The Jordan–Wigner solution of the XY model on an open chain of five sites

Each site has a spin ½ with Pauli matrices X, Y, Z, and a string is a product of these. Enclose the lowest eigenvalue E₀ of
  (a) H = −2X₁X₂ − X₂X₃ − 2X₃X₄ − 2X₄X₅ − 2Y₁Y₂ + 2Y₂Y₃ − 3Y₃Y₄ − 2Y₄Y₅
  (b) H = 2X₁X₂ − X₂X₃ + 2X₃X₄ + 2X₄X₅ + 2Y₁Y₂ − Y₂Y₃ + 2Y₃Y₄ − Y₄Y₅
  (c) H = −X₁X₂ − X₂X₃ − X₃X₄ − X₄X₅ + Y₁Y₂ + Y₂Y₃ + Y₃Y₄ + Y₄Y₅
  (d) H = −2X₁X₂ + X₂X₃ + X₃X₄ − 2X₄X₅ − Y₁Y₂ − 2Y₂Y₃ − 2Y₃Y₄ − Y₄Y₅

Bounds, including intermediate ones, are rounded outwards (lower ones down, upper ones up). Percentages come from the rounded numbers as printed.

(a) Let aⱼ = Z₁⋯Zⱼ₋₁Xⱼ and bⱼ = Z₁⋯Zⱼ₋₁Yⱼ, which all anticommute and square to 1. Then X₁X₂ = ia₂b₁, X₂X₃ = ia₃b₂, X₃X₄ = ia₄b₃, X₄X₅ = ia₅b₄, Y₁Y₂ = ia₁b₂, Y₂Y₃ = ia₂b₃, Y₃Y₄ = ia₃b₄, Y₄Y₅ = ia₄b₅. So H = Σ Mⱼₖ iaⱼbₖ. Rotating the a's and the b's separately makes M diagonal, so the levels are Σ ±ε over its singular values ε.

Here M = [[0, −2, 0, 0, 0], [−2, 0, 2, 0, 0], [0, −1, 0, −3, 0], [0, 0, −2, 0, −2], [0, 0, 0, −2, 0]] and MMᵀ = [[4, 0, 2, 0, 0], [0, 8, 0, −4, 0], [2, 0, 10, 0, 6], [0, −4, 0, 8, 0], [0, 0, 6, 0, 4]], with characteristic polynomial x⁵ − 34x⁴ + 392x³ − 1760x² + 2688x = x(x − 14)(x − 12)(x − 4)². Its roots x = ε² give
  ε² = 14, so ε = √14
  ε² = 12, so ε = 2√3
  ε² = 4, so ε = 2, twice
  ε² = 0, so ε = 0
The lowest level is −2 − 2 − 2√3 − √14 = −4 − 2√3 − √14 ≈ −11.2058.

So E₀ = −4 − 2√3 − √14 ≈ −11.2058, and a zero mode makes it degenerate. The term-by-term bound, −16, is 43% too low.

(b) Here M = [[0, 2, 0, 0, 0], [2, 0, −1, 0, 0], [0, −1, 0, 2, 0], [0, 0, 2, 0, −1], [0, 0, 0, 2, 0]] and MMᵀ = [[4, 0, −2, 0, 0], [0, 5, 0, −2, 0], [−2, 0, 5, 0, 4], [0, −2, 0, 5, 0], [0, 0, 4, 0, 4]], with characteristic polynomial x⁵ − 23x⁴ + 187x³ − 633x² + 756x = x(x − 9)(x − 7)(x − 4)(x − 3). Its roots x = ε² give
  ε² = 9, so ε = 3
  ε² = 7, so ε = √7
  ε² = 4, so ε = 2
  ε² = 3, so ε = √3
  ε² = 0, so ε = 0
The lowest level is −√3 − 2 − √7 − 3 = −5 − √3 − √7 ≈ −9.3778.

So E₀ = −5 − √3 − √7 ≈ −9.3778, and a zero mode makes it degenerate. The term-by-term bound, −13, is 39% too low.

(c) Here M = [[0, 1, 0, 0, 0], [−1, 0, 1, 0, 0], [0, −1, 0, 1, 0], [0, 0, −1, 0, 1], [0, 0, 0, −1, 0]] and MMᵀ = [[1, 0, −1, 0, 0], [0, 2, 0, −1, 0], [−1, 0, 2, 0, −1], [0, −1, 0, 2, 0], [0, 0, −1, 0, 1]], with characteristic polynomial x⁵ − 8x⁴ + 22x³ − 24x² + 9x = x(x − 3)²(x − 1)². Its roots x = ε² give
  ε² = 3, so ε = √3, twice
  ε² = 1, so ε = 1, twice
  ε² = 0, so ε = 0
The lowest level is −1 − 1 − √3 − √3 = −2 − 2√3 ≈ −5.4641.

So E₀ = −2 − 2√3 ≈ −5.4641, and a zero mode makes it degenerate. The term-by-term bound, −8, is 46% too low.

(d) Here M = [[0, −1, 0, 0, 0], [−2, 0, −2, 0, 0], [0, 1, 0, −2, 0], [0, 0, 1, 0, −1], [0, 0, 0, −2, 0]] and MMᵀ = [[1, 0, −1, 0, 0], [0, 8, 0, −2, 0], [−1, 0, 5, 0, 4], [0, −2, 0, 2, 0], [0, 0, 4, 0, 4]], with characteristic polynomial x⁵ − 20x⁴ + 124x³ − 240x² + 144x = x(x² − 10x + 12)². Its roots x = ε² give
  ε² = 0, so ε = 0
  ε² = 5 − √13, so 1.18 < ε < 1.181, twice
  ε² = 5 + √13, so 2.933 < ε < 2.934, twice
The lowest level is at least −1.181 − 1.181 − 2.934 − 2.934 = −8.23 and at most −8.226.

So −8.230 ≤ E₀ ≤ −8.226, and a zero mode makes it degenerate. The term-by-term bound, −12, is 46% deeper than this lower bound.